Onsager's bound for 24 line charges in a quartic trap

24 classical line charges (or point vortices) move in a plane, each of charge q = 1. A pair at distance r has the energy −qq′ ln r, and the trap gives each particle ρ⁴/4 − 4ρ²/2, where ρ is its distance from the centre. Enclose the lowest energy E₀.

Bounds are rounded outwards (lower ones down, upper ones up). Gaps come from the printed bounds.

Onsager's idea is to smear each charge over a disc of radius a. By Newton's theorem that can only lower the repulsions, and it adds the self-energy q²(1/8 − ½ ln a). The result is a charged fluid, whose energy is convex in its density, so it can't lie below the fluid's equilibrium.

Averaging over the disc takes ρ² to ρ² + (1/2)a² and ρ⁴ to ρ⁴ + 2a²ρ² + (1/3)a⁴. With a = 0.36 (the best in a scan by steps of 0.01), a disc in the well W = ρ⁴/4 − 4.1296ρ²/2 thus has the true trap energy minus 0.132399. In equilibrium Gauss's law puts the charge y = ρW′ = ρ⁴ − 4.1296ρ² within ρ, so the fluid runs from ρ = 2.0321 to R = 2.71682, where y = 24. Its energy ∫ (−y ln ρ + W) dy is the rise of 0.1875ρ⁸ − 2.40893ρ⁶ + 6.3951ρ⁴ between them, less 288 ln R, which is −345.5485 with the unrounded edges and coefficients. Correcting 24 trap energies, and removing 24 self-energies of 0.635826, gives E₀ ≥ −357.631. These other radii do worse:
a | coefficient of ρ²/2 | inner edge | outer edge | self-energy | lower bound
0.06 | −4.0036 | 2.001 | 2.701 | 1.5317 | −373.24
0.16 | −4.0256 | 2.006 | 2.704 | 1.0413 | −362.50
0.26 | −4.0676 | 2.017 | 2.709 | 0.7985 | −358.64
0.46 | −4.2116 | 2.052 | 2.727 | 0.5133 | −358.54
0.56 | −4.3136 | 2.077 | 2.74 | 0.4149 | −360.99
0.76 | −4.5776 | 2.14 | 2.774 | 0.2622 | −369.82

The best of 300 numerical descents gives −357.631 ≤ E₀ ≤ −357.430. Its particles lie at these ρ:
fluid | crystal | 2a | median distance to the nearest particle
2.03–2.72 | 24 at 2.44 | 0.72 | 0.64

Overlapping discs account for 7.3% of the gap (uncertified, from unrounded values): 24 pairs within 0.72, the closest at 0.64. The rest is the smeared crystal's energy above the fluid's. Relative to Σq² = 24, the gap is 0.84%.